Lower bounds from spin-reflection positivity for [10]annulene in the Hubbard model

The molecule is C₁₀H₁₀, with the SMILES C1=CC=CC=CC=CC=C1. Its 10 carbons, numbered in that order, have one π orbital each, and the 10 bonds are 1–2–…–10 and 1–10. The Hamiltonian is H = −t Σ hᵢⱼ + U Σ nᵢ↑nᵢ↓, where hᵢⱼ = Σσ (c†ᵢσ cⱼσ + h.c.) hops along a bond. Here t = 1 and U = 3, so energies are in units of t.

E(M) is the lowest energy of this finite lattice model with 10 π electrons and Sᶻ = M, that is, with total spin at least M. We certify these energies and the spin gap.

Bounds are rounded outwards (lower ones down, upper ones up), unless marked ≈. Differences and percentages come from the printed numbers.

Atoms 1, 3, 5, 7 and 9 form one sublattice, against five in the other, and we start from half the difference, M = 0. Exchange particles and holes for the down spins, with a sign on one sublattice. A state becomes a 252×252 matrix W, indexed by the occupations a of five up electrons and b of five down holes. H acts as L(W) = TW + WT + D∘W, where T is the spinless hopping, ∘ multiplies entries, and D(a, b) = 15 − 3a·b. The cross term is minus a Gram matrix.

Replacing a Hermitian W by |W| can't raise that term and changes no other, so some lowest state has W₀ ⪰ 0 (Lieb). If W ≻ 0 and L(W) ⪰ eW, then E(0) tr(W₀W) = tr(W₀L(W)) ≥ e tr(W₀W). This matrix form of Barta's bound needs only 252×252 factorizations for 63,504 amplitudes. The Hückel levels are ±2, ±1.618 (twice) and ±0.618 (twice). W = 1 has L(W) = 2T, so the lowest five give e ≈ 2×(−6.472) = −12.944. The best determinant found gives −5.96003 and a converged Lanczos vector −7.04605. Errors below are measured from the latter, as shares of the correlation energy between the two, 1.08602.

The matrix exp(−βT) is a projected spin-density-wave state, and multiplying its entries by exp(−gD), a Gutzwiller factor, keeps it positive. With tr W² = 1 and δ = 10⁻⁷ added to the diagonal, the largest e and the Rayleigh quotient bracket E(0) (a dash is below −100):

β | g = 0 | g = 0.05 | g = 0.1 | g = 0.2 | g = 0.3
0.3 | [−9.0, −4.7] | [−9.4, −4.3] | [−9.8, −3.9] | [−10.4, −3.1] | [−11.0, −2.4]
0.5 | [−9.4, −6.0] | [−8.2, −5.7] | [−8.6, −5.4] | [−9.3, −4.6] | [−10.0, −3.7]
0.7 | [−33, −6.33] | [−11.8, −6.40] | [−7.78, −6.29] | [−8.6, −5.6] | [−9.3, −4.7]
1.5 | [–, −5.8] | [−48, −6.47] | [−19, −6.83] | [−8.2, −6.92] | [−8.3, −6.33]
3 | [–, −5.5] | [−65, −6.16] | [−30, −6.61] | [−18, −6.89] | [−13.6, −6.51]
10 | [–, −5.4] | [–, −6.10] | [−57, −6.55] | [−34, −6.85] | [−24, −6.49]

The best lower bound here, at β = 0.7 and g = 0.1, errs by 68%, and the best upper bound, at β = 1.5 and g = 0.2, by 12%. Lanczos vectors grown from W = 1 needn't be positive, so δ is tuned for their lower bounds.

steps | least eigenvalue of W | δ | E(0) ≥ | error | E(0) ≤ | error
4 | −0.04 | 0.1 | −9.04 | 184% | −5.871 | 108%
8 | −0.007 | 0.1 | −8.17 | 103% | −6.975 | 6.5%
12 | −6×10⁻⁴ | 0.01 | −7.78 | 68% | −7.0441 | 0.18%
16 | 3×10⁻⁵ | 0.001 | −7.119 | 6.7% | −7.04601 | 0.0037%

After 51 Lanczos steps, W's eigenvalues begin 0.816, 0.330, 0.172, 0.172 and 0.134. With δ = 10⁻⁷ it proves −7.04607 ≤ E(0) ≤ −7.04605, in 0.3 s. Other sectors go the same way.

M | size of W | free electrons | E(M) ≥ | E(M) ≤ | E(M) − E(M − 1)
0 | 252 | −12.944 | −7.0461 | −7.0460 | –
1 | 210 | −11.708 | −6.4977 | −6.4976 | [0.5483, 0.5485]
2 | 120 | −10.472 | −5.5279 | −5.5278 | [0.9697, 0.9699]
3 | 45 | −7.236 | −3.8686 | −3.8685 | [1.6592, 1.6594]
4 | 10 | −4.000 | −2.0035 | −2.0034 | [1.8650, 1.8652]
5 | 1 | 0.000 | 0.0000 | 0.0000 | [2.0034, 2.0035]

So the ground state is a singlet, and the lowest state of higher spin is 0.5483 to 0.5485 above it, against 1.236 for free electrons.